Ising model on the stacked honeycomb lattice, with J₁, J₂, J₃, J₃′ and J₄

The infinite stacked honeycomb lattice consists of the integer points (x, y, z) with x − y not divisible by 3, with metric R² = x² + xy + y² + 2z². Each site has a spin σ = ±1, and H = Σ J σᵢσⱼ, counting each pair once, with couplings labelled by symmetry class.

class | R² | example | pairs per site
1 | 1 | (1,0,0) to (0,1,0) | 3/2
2 | 2 | (1,0,0) to (1,0,1) | 1
3 | 3 | (0,1,0) to (1,0,1), Δz = ±1 | 3
3′ | 3 | (2,0,0) to (0,1,0), Δz = 0 | 3
4 | 4 | (−1,0,0) to (1,0,0) | 3/2

Bound the ground-state energy per site, E₀, for (J₁, J₂, J₃, J₃′, J₄) = (−5, −3, −2, 1, 3), (5, 1, −1, 3, 2), (4, −1, 1, 1, −1) and (5, 1, −1, 2, 1).

With spatial averages C = ⟨σᵢσⱼ⟩, the energy per site is E = (3/2)J₁C₁ + J₂C₂ + 3J₃C₃ + 3J₃′C₃′ + (3/2)J₄C₄. An inequality that holds in every state of a small cluster can be averaged over all the cluster's symmetry images. That makes it a linear constraint on these moments in any configuration, periodic or not. Below, a, b, c, … are the values on a cluster's sites, in order, and brackets give the classes of their pairs. Each step adds a constraint that the last optimum violates, and minimizes E again. The steps were picked from a wider search, with the final certificate known.

For (−5, −3, −2, 1, 3), E = −(15/2)C₁ − 3C₂ − 6C₃ + 3C₃′ + (9/2)C₄. Term by term, E ≥ −24 at the moments (C₁, C₂, C₃, C₃′, C₄) = (1, 1, 1, −1, −1).
On the equilateral triangle a (2,0,0), b (0,1,0), c (1,0,1) [ac, bc in class 3; ab in 3′], ⟨(a+b−c)²⟩ = 3 − 4C₃ + 2C₃′ ≥ 1, as the sum is odd, so L₁ = 1 − 2C₃ + C₃′ ≥ 0. It was −2 at the last optimum; now linear programming gives E ≥ −18 at (1, 1, 1, 1, −1).
On the right triangle a (−1,0,0), b (1,0,0), c (0,1,0) [bc in 1; ac in 3′; ab in 4], (a+b−c)² ≥ 1 gives L₂ = 1 − C₁ − C₃′ + C₄ ≥ 0. It was −2, but (1, 1, 0, −1, −1) still reaches −18.
On (1,0,0), (0,1,0), (1,0,1) [ab in 1; ac in 2; bc in 3], (b+c−a)² ≥ 1 gives L₃ = 1 − C₁ − C₂ + C₃ ≥ 0. It was −1; now E ≥ −15 at (1, 0, 0, −1, −1).
On (2,0,0), (0,1,0), (1,2,0) [all pairs in class 3′], (a+b+c)² ≥ 1 gives L₄ = 1 + 3C₃′ ≥ 0. It was −2; now E ≥ −13 at (1, 1/3, 1/3, −1/3, −1/3).
The certificate is E + 13 = (9/2)L₁ + (9/2)L₂ + 3L₃ + L₄, in which no term is negative. From above, a search of periodic cells suggests σ = −1 only where x − y ≡ 1, 2 mod 6 (4-site cell). Per cell 2 of 6, 0 of 4, 4 of 12, 8 of 12 and 6 of 6 pairs are antiparallel, and the moments are (1/3, 1, 1/3, −1/3, −1), so E₀ = −13.
Relative to the ordering energy (a uniformly random configuration’s energy minus this one’s), 13, the gap went 85%, 38%, 38%, 15%, 0, and dropping one constraint reopens it to 46% (L₁), 38% (L₂), 15% (L₃) or 15% (L₄). The simpler choice of σ = +1 everywhere has moments (1, 1, 1, 1, 1), so the certificate's nonzero term is L₄ = 4, and it lies 4 above the lower bound.

For (5, 1, −1, 3, 2), E = (15/2)C₁ + C₂ − 3C₃ + 9C₃′ + 3C₄. With L₁ to L₄, E ≥ −31/2 at (−1, −1, 1/3, −1/3, −1).
On (1,0,0), (2,0,0), (0,1,0) [ab, ac in 1; bc in 3′], (a+b+c)² ≥ 1 gives L₅ = 1 + 2C₁ + C₃′ ≥ 0. It was −4/3; now E ≥ −21/2 at (−1/3, −1, 1/3, −1/3, −1).
On the sites of L₂, (a+b+c)² ≥ 1 gives L₆ = 1 + C₁ + C₃′ + C₄ ≥ 0. It was −2/3; now E ≥ −17/2 at (−1/3, −1, 1/3, −1/3, −1/3).
On a (1,0,0), b (2,0,0), c (0,1,0), d (2,1,0), e (0,2,0) [ab, ac, bd, ce in 1; ad, ae, bc, de in 3′; be, cd in 4], ⟨(a+b+c+d+e)²⟩ = 5 + 8C₁ + 8C₃′ + 4C₄ ≥ 1, so L₇ = 1 + 2C₁ + 2C₃′ + C₄ ≥ 0. It was −2/3; now E ≥ −13/2 at (−1/3, −1, 1/3, −1/3, 1/3).
The certificate is E + 13/2 = (3/2)L₁ + (1/4)L₄ + (3/4)L₅ + 3L₇ + (1 + C₂). Take σ = −1 only where 5x + y + 6z ≡ 1, 2, 4, 11 mod 12 (8-site cell). Per cell 8 of 12, 8 of 8, 8 of 24, 16 of 24 and 4 of 12 pairs are antiparallel, which matches the optimum, so E₀ = −13/2.
Relative to the ordering energy, 13/2, the gap went 138%, 62%, 31%, 0, and dropping one constraint reopens it to 31% (L₁), 7.7% (L₄), 7.7% (L₅) or 31% (L₇). For general couplings the multipliers are −3J₃/2 on L₁, (2J₃ + 4J₃′ − J₁ − 2J₄)/4 on L₄, (3J₁ − 6J₄)/4 on L₅, 3J₄/2 on L₇ and J₂ on (1 + C₂). Varying J₃′ alone, the proof holds for J₃′ ≥ 11/4. Below 11/4 the structure is beaten by σ = −1 only where 2x − 2y + 3z ≡ 1, 2 mod 6 (4-site cell), with moments (−1, −1, 1, 1, −1).

For (4, −1, 1, 1, −1), E = 6C₁ − C₂ + 3C₃ + 3C₃′ − (3/2)C₄. With L₁ to L₇, E ≥ −17/2 at (−1, 1, −1, 1, 1).
On the sites of L₂, (b+c−a)² ≥ 1 gives L₈ = 1 + C₁ − C₃′ − C₄ ≥ 0. It was −2; now E ≥ −47/6 at (−1/3, 1/3, −1, −1/3, 1).
On the sites of L₁, (a+b+c)² ≥ 1 gives L₉ = 1 + 2C₃ + C₃′ ≥ 0. It was −4/3; now E ≥ −13/2 at (−1/3, 1, −1/3, −1/3, 1).
The certificate is E + 13/2 = (5/2)L₅ + L₈ + (3/2)L₉ + (1 − C₂) + (1/2)(1 − C₄). Take σ = −1 only where x + y ≡ 0 mod 2 (4-site cell). Per cell 4 of 6, 0 of 4, 8 of 12, 8 of 12 and 0 of 6 pairs are antiparallel, which matches the optimum, so E₀ = −13/2.
Relative to the ordering energy, 13/2, the gap went 31%, 21%, 0, and dropping one constraint reopens it to 15% (L₅), 31% (L₈) or 21% (L₉). As C₃′ = −1/3 + (1/3)L₅ − (2/3)L₈ + (2/3)(1 − C₄), any configuration within ε of E₀ has −1/3 − (2/3)ε ≤ C₃′ ≤ −1/3 + (4/3)ε.

For (5, 1, −1, 2, 1), E = (15/2)C₁ + C₂ − 3C₃ + 6C₃′ + (3/2)C₄. With L₁ to L₉, E ≥ −7 at (−1, −1, 1, 1, −1).
The certificate is E + 7 = (3/2)L₁ + (3/2)L₅ + (3/2)L₇ + (3/2)(1 + C₁) + (1 + C₂). Take σ = −1 only where 2x − 2y + 3z ≡ 1, 2 mod 6 (4-site cell). Per cell 6 of 6, 4 of 4, 0 of 12, 0 of 12 and 6 of 6 pairs are antiparallel, which matches the optimum, so E₀ = −7.
Relative to the ordering energy, 7, dropping one constraint reopens the gap to 14% (L₁). Dropping just L₅ or L₇ costs nothing. For general couplings the multipliers are −3J₃/2 on L₁, (3J₃ + 6J₃′ − 6J₄)/2 on L₅, 3J₄/2 on L₇, (3J₁ − 6J₃ − 12J₃′ + 6J₄)/2 on (1 + C₁) and J₂ on (1 + C₂). Varying J₄ alone, the proof holds for 1/2 ≤ J₄ ≤ 3/2. Below 1/2 the structure is beaten by σ = −1 only where 5x + y + 6z ≡ 1, 2, 4, 11 mod 12 (8-site cell), with moments (−1/3, −1, 1/3, −1/3, 1/3).

The searches whose results were kept took 0.01 s, with candidate clusters and inequalities already listed.